Weighted Anderson clusters for the spin-(½, 3/2, ½) Heisenberg strip of corner-sharing triangles with pendant spins

Each cell n ∈ ℤ has spins aₙ, bₙ and cₙ of lengths ½, 3/2 and ½ (ħ = 1), and

H = Σₙ [aₙ·bₙ + bₙ·aₙ₊₁ + 1.5 (aₙ·aₙ₊₁ + bₙ·cₙ)].

Bound the ground-state energy per cell, e, by sharing each coupling among its copies in a finite cluster, equally and then optimally.

Gaps come from the printed, rounded bounds.

If the translates of K add up to H, then e is at least K's lowest level. All bounds are verified and rounded outwards. On the consecutive sites a₁, b₁, c₁, a₂ (written a₁…a₂), equal shares give

K = a₁·b₁ + b₁·a₂ + (3/2) (a₁·a₂ + b₁·c₁).

The sectors of K begin at −4 for total spin 0 (1 multiplet), −3 for 1 (3), −0.651 for 2 (3) and 3 for 3 (1). So e ≥ −4.

On a₁…b₂, equal shares give

K = (1/2) (a₁·b₁ + a₂·b₂) + b₁·a₂ + (3/2) (a₁·a₂ + b₁·c₁).

The sectors of K begin at −3.034 for total spin ½ (6 multiplets), −3.598 for 3/2 (8), −3.514 for 5/2 (7), −0.779 for 7/2 (4) and 3 for 9/2 (1). So e ≥ −3.598.

The lowest multiplet has ⟨a₁·b₁⟩ = −1.22 and ⟨a₂·b₂⟩ = −0.81. To first order, moving part of a positive coupling to a copy with a higher mean raises the level. Optimizing and rounding gives

K = 0.45 a₁·b₁ + 0.55 a₂·b₂ + b₁·a₂ + 1.5 a₁·a₂ + 1.5 b₁·c₁.

The sectors of K begin at −3.042 for total spin ½, −3.579 for 3/2, −3.580 for 5/2, −0.827 for 7/2 and 3 for 9/2. So e ≥ −3.580. This cluster's −3.579 in the table below uses the shares before rounding.

Matrix-product states of bond dimension χ give e ≤ −3.332 (χ = 2), −3.472 (χ = 4), −3.4844 (χ = 8) and −3.4846 (χ = 16 to 48). For 11 of the 18 clusters tried, picked by their results, the table has the lower bound with equal shares, that level's total spin, and the bound with optimized shares. A gap is the distance to −3.4846 as a fraction of |e| ≈ 3.4846.

cluster | spins | states | equal shares | total spin | gap | optimized | gap | time
a₁…a₂ | 4 | 32 | −4 | 0 | 15% | −4 | 15% | 0.01 s
a₁…b₂ | 5 | 128 | −3.598 | 3/2 | 3.3% | −3.579 | 2.7% | 0.01 s
a₁…c₂ | 6 | 256 | −3.590 | 1 | 3.0% | −3.565 | 2.3% | 0.03 s
a₁…a₃ | 7 | 512 | −3.723 | ½ | 6.8% | −3.499 | 0.41% | 0.04 s
c₁…c₃ | 7 | 512 | −3.590 | degenerate | 3.0% | −3.565 | 2.3% | 0.04 s
b₁…b₃ | 7 | 1024 | −3.703 | 3/2 | 6.3% | −3.551 | 1.9% | 0.1 s
a₁…b₃ | 8 | 2048 | −3.613 | 2 | 3.7% | −3.497 | 0.36% | 0.2 s
a₁…c₃ | 9 | 4096 | −3.602 | 3/2 | 3.4% | −3.496 | 0.33% | 0.3 s
a₁…a₄ | 10 | 8192 | −3.643 | 1 | 4.5% | −3.4897 | 0.15% | 0.4 s
b₁…b₄ | 10 | 16384 | −3.580 | 3 | 2.7% | −3.496 | 0.33% | 14 s
c₁…a₅ | 11 | 16384 | −3.643 | degenerate | 4.5% | −3.4897 | 0.15% | 1 s

So −3.4897 ≤ e ≤ −3.4846. The lower bound comes from the row a₁…a₄, by a separate certificate that is not printed. Optimized, a₁…b₂ already beats the −3.580 of ten spins with equal shares. The cluster c₁…c₃, which cuts b₁·a₂, a₁·a₂, b₁·c₁ on the left and b₃·a₄, a₃·a₄ on the right, leaves an optimized gap of 0.0804, which is 5.6 times the 0.0144 of a₁…a₃, which cuts b₀·a₁, a₀·a₁ on the left and a₃·b₃, a₃·a₄ on the right. On a₁…b₃ optimizing gains 0.116. With the rest kept equal, reweighting aₙ·bₙ and bₙ·aₙ₊₁ alone recovers over 99.9% of the unrounded gain; aₙ·aₙ₊₁ and bₙ·cₙ alone, 22% (separate gains need not add up).

On a₁…a₄, the rounded shares below, listed from left to right, prove e ≥ −3.4911. This cluster's −3.4897 in the table above uses the shares before rounding. At the optimum, some state of the lowest level gives all copies of a term one mean. The means are uncertified.

term | copies' means at equal shares | new shares | common mean at the optimum | trial state
aₙ·bₙ | −1.25, −0.89, −0.84 | 0.1, 0.5, 0.4 | −0.902 | −0.899
bₙ·aₙ₊₁ | −0.84, −0.89, −1.25 | 0.41, 0.49, 0.1 | −0.902 | −0.899
aₙ·aₙ₊₁ | 0.16, 0.10, 0.16 | 0.38, 0.74, 0.38 | 0.114 | 0.114
bₙ·cₙ | −1.24, −1.24, −1.24 | 0.38, 0.74, 0.38 | −1.238 | −1.239

Periodic rings have the uncertified energies per cell −3.4830 for 3 cells (above [−3.4897, −3.4846]) and −3.4852 for 4 (inside).

With coupling J on aₙ·aₙ₊₁ and bₙ·cₙ, the cluster a₁…b₂ has these rounded best shares. The upper bounds use χ ≤ 16.

J | equal-share bound | shares of aₙ·bₙ | e ≥ | e ≤
0.375 | −2.455 | 0.1, 0.9 | −2.341 | −2.286
0.75 | −2.823 | 0.25, 0.75 | −2.729 | −2.669
2.25 | −4.850 | 0.75, 0.25 | −4.620 | −4.367
3 | −6.259 | 1, 0 | −6 | −5.381